Completing the square for He₂H₆⁹⁺ as a bicapped trigonal antiprism

Nuclei 1–3 (charge 1) are at height z = 0.36, 0.36 from the z axis, at azimuths 0°, 120° and 240°; nuclei 4–6 (charge 1) are at height z = −0.36, 0.36 from the z axis, at azimuths 60°, 180° and 300°; nucleus 7 (charge 2) is at (0,0,1.08); nucleus 8 (charge 2) is at (0,0,−1.08). They are held fixed. An electron in ℝ³, at distances r₁, …, r₈ from them, has H = −½Δ − 1/r₁ − … − 1/r₆ − 2/r₇ − 2/r₈ in atomic units. We bound its ground energy E from below by an inequality that holds point by point.

Bounds are rounded outwards (lower ones down, upper ones up). Gaps, and the percentages of them closed, come from the printed numbers.

For any real vector field F, ‖∇ψ + Fψ‖² ≥ 0 shows that E is at least the infimum of W = V + ½div F − ½|F|², V being H's potential. With unit vectors uᵢ pointing away from the nuclei, div uᵢ = 2/rᵢ. So F = u₁ + u₂ + u₃ + u₄ + u₅ + u₆ + 2u₇ + 2u₈ cancels V exactly, but reaches |F| = 10 far away and proves only E ≥ −50.

The point group D₃d makes the sites within {1–6} and {7,8} equivalent. The distances are
site | to 1 | to 2 | to 3 | to 4 | to 5 | to 6 | to 7 | to 8
1 | 0 | 0.624 | 0.624 | 0.805 | 1.02 | 0.805 | 0.805 | 1.48
7 | 0.805 | 0.805 | 0.805 | 1.48 | 1.48 | 1.48 | 0 | 2.16

Keep those cusps but let F = Σ fᵢuᵢ weaken with tᵢ = rᵢ/(rᵢ + 0.8). Then V + ½div F = Σ [(fᵢ − Zᵢ)/rᵢ + ½uᵢ·∇fᵢ], Zᵢ being the charges. Tuning the coefficients, and then searching among round ones nearby, gives
f₁ = 1 − 3t₁ − 2t₁² + t₁(t₂+t₃) + 0.5t₁(t₄+t₆) + t₁t₅ + 3t₁t₇ − 0.5t₁t₈,
f₇ = 2 − 5.5t₇² − 0.5t₇(t₁+t₂+t₃) − 0.5t₇(t₄+t₅+t₆) + t₇t₈,
and the others by symmetry. Far away every t is 1, so Σ fᵢ = 6×2.5 + 2×(−5.5) = 4 and W = −8. At some nearer points, in floating point, with W from the two rounded columns before it:
point | all tᵢ | all fᵢ | V + ½div F | ½F² | W
centroid | 0.39 0.39 0.39 0.39 0.39 0.39 0.57 0.57 | 0.69 0.69 0.69 0.69 0.69 0.69 −0.16 −0.16 | −11.233 | 0.000 | −11.233
midway 1–2 | 0.28 0.28 0.40 0.48 0.52 0.52 0.48 0.64 | 0.79 0.79 0.55 0.74 0.63 0.63 0.44 −0.78 | −10.670 | 0.563 | −11.233
midway 1–4 | 0.33 0.43 0.48 0.33 0.48 0.43 0.58 0.58 | 0.85 0.68 0.54 0.85 0.54 0.68 −0.26 −0.26 | −9.851 | 1.093 | −10.944
midway 1–7 | 0.33 0.43 0.43 0.58 0.60 0.58 0.33 0.69 | 0.67 0.46 0.46 0.85 0.78 0.85 1.12 −1.44 | −9.855 | 1.023 | −10.878
midway 1–8 | 0.48 0.52 0.52 0.28 0.40 0.28 0.64 0.48 | 0.74 0.63 0.63 0.79 0.55 0.79 −0.78 0.44 | −10.670 | 0.563 | −11.233
At a nucleus W stays finite, but can depend on the direction of approach: −10.55 ± 0.72 at 1 and −10.74 ± 0.41 at 7. The lowest value that a search finds is −11.451, at the distances 0.14, 0.74, 0.74, 0.89, 1.1, 0.89, 0.83, 1.6 from the nuclei. Points prove nothing between them, so interval arithmetic covers space, up to symmetry, with about 50000 boxes, and proves W ≥ −11.46 in all of them and beyond. Hence E ≥ −11.46.

W is concave in the coefficients, so tuning them is a convex problem. The proved floors below come from unrounded coefficients, tuned with a penalty on their size and a margin far away to spare boxes; the last column is the optimum without those, on sample points and uncertified. If ten million boxes give no proof, the penalty is raised, and the table counts only the last try. Gaps are measured from the top of −11.0578 ≤ E ≤ −11.0549, which 17 Sturmian shells give in 2.1 s.
terms in fᵢ | coefficients | E ≥ | gap/(−E) | boxes | time | optimum
tᵢ | 2 | −14.6 | 32% | 2000 | 0.5 s | −14.5
up to tᵢ² | 4 | −13.7 | 24% | 5000 | 0.5 s | −13.6
up to tᵢ⁴ | 8 | −12.04 | 8.9% | 5000000 | 16 s | −11.96
up to tᵢ², tᵢtⱼ | 12 | −11.23 | 1.6% | 2000000 | 23 s | −11.21
up to tᵢ³, tᵢtⱼ | 14 | −11.18 | 1.1% | 1000000 | 18 s | −11.16
up to tᵢ⁴, tᵢtⱼ, tᵢ²tⱼ, tᵢtⱼ² | 32 | −11.098 | 0.39% | 5000000 | 68 s | −11.069

From the optimum −13.6, two more powers of tᵢ close 64% of the gap, and the products tᵢtⱼ instead close 94%. Leaving out one product and its symmetric partners lowers the optimum −11.21 to −11.37 for t₁t₇ (0.805 apart), −11.32 for t₁t₄ (0.805 apart), −11.31 for t₁t₈ (1.48 apart) and −11.27 for t₇t₈ (2.16 apart), but widens the fourth row's optimal gap by under a fifth for t₁t₂ (0.624 apart) or t₁t₅ (1.02 apart).